Temple and Schur bounds for Ni₄ as a butterfly

All 4 sites are Ni²⁺ (s = 1). H = Σ J Sᵢ·Sⱼ over 5 bonds (model values, cm⁻¹):
J = 20 on 1–4, 2–4
J = 18 on 2–3
J = 16 on 1–2
J = 15 on 1–3
Bound E(S), the lowest energy of total spin S, and find the ground state's spin.

Bounds are rounded outwards (lower ones down, upper ones up), and the terms of Schur's sum are rounded up. Errors and differences come from the printed numbers.

With S(…) summing spins, H is H₀ = 16 S₁·S₂ + 18 S(1,2)·S(3,4) plus V = −3 S₁·S₃ + 2 S₁·S₄ + 2 S₂·S₄. If S(1,2) and S(3,4) have spins a and b, H₀ has Kambe's levels ε = −a(a+1) − 9 b(b+1) + 9 S(S+1) − 32. Piece by piece,
  2 S₄·S(1,2) ≥ −2×1×(2 + 1) = −6
  −3 S₁·S₃ ≥ −3×1×1 = −3
So V ≥ −6 − 3 = −9.

By Weyl, a sector's nth level is at least its nth ε − 9; ρ is this bound for n = 2. Its first Kambe state has ⟨H⟩ = η ≥ E, where each bond of V adds J × projection factors × the dot product of the groups it joins. V's squared elements w to other states follow from 6j symbols, and only nonzero ones are listed. Temple gives E ≥ η − Σw/(ρ − η) if η < ρ. The Schur complement gives E ≥ L if L < ρ and Σ w/(ε − 9 − L) ≤ η − L.

S = 0, 3 multiplets: (a, b) = (2, 2) at ε = −92, (1, 1) at −52, (0, 0) at −32.
  η = −92 − 3×(1/2)×(1/2)×(−6) + 2×(1/2)×(1/2)×(−6) + 2×(1/2)×(1/2)×(−6) = −93.5, and ρ = −61.
  To (1, 1) at −52: w = (−3 − 2 + 2)²×5/12 = 3.75
  Temple: E ≥ −93.5 − 3.75/32.5 ≥ −93.6154.
  Schur: L = −93.615 works, as 3.75/32.615 ≤ 0.11498 ≤ 0.115.

S = 1, 6 multiplets: (a, b) = (2, 2) at ε = −74, (1, 2) at −70, (2, 1) at −38, (1, 1) at −34, …
  η = −74 − 3×(1/2)×(1/2)×(−5) + 2×(1/2)×(1/2)×(−5) + 2×(1/2)×(1/2)×(−5) = −75.25, and ρ = −79.
  To (1, 2) at −70: w = (−3 + 2 − 2)²×3/16 = 1.6875
  To (2, 1) at −38: w = (−3 − 2 − 2)²×3/16 = 9.1875
  To (1, 1) at −34: w = (−3 − 2 + 2)²×5/16 = 2.8125
  Temple fails, as η ≥ ρ.
  Schur: L = −79.4406 works, as 1.6875/0.4406 + 9.1875/32.4406 + 2.8125/36.4406 ≤ 3.83001 + 0.28321 + 0.07719 = 4.19041 ≤ 4.1906.

Diagonalization certifies −93.591695 ≤ E(0) ≤ −93.591694. Errors from that upper end, relative to η − E ≈ −93.5 + 93.591694 = 0.091694, with Schur and Ritz keeping the lowest Kambe states exactly:
  Weyl: ≥ −101 (8079%)
  Temple: ≥ −93.6154 (26%)
  1 state: ≥ −93.615 (25%), ≤ −93.5 (100%)
  2 states: ≥ −93.591769 (0.082%), ≤ −93.59126 (0.47%)
Second-order perturbation theory, −93.5 − 3.75/40 ≈ −93.5938, is too low by 2.3% of η − E.

For other spins Weyl gives E(2) ≥ −47 from (2, 2), E(3) ≥ 7 from (2, 2), E(4) ≥ 79 from (2, 2). So S = 0 is lowest, by between −79.4406 + 93.591694 = 14.151094 and −75.25 + 93.591695 = 18.341695 cm⁻¹.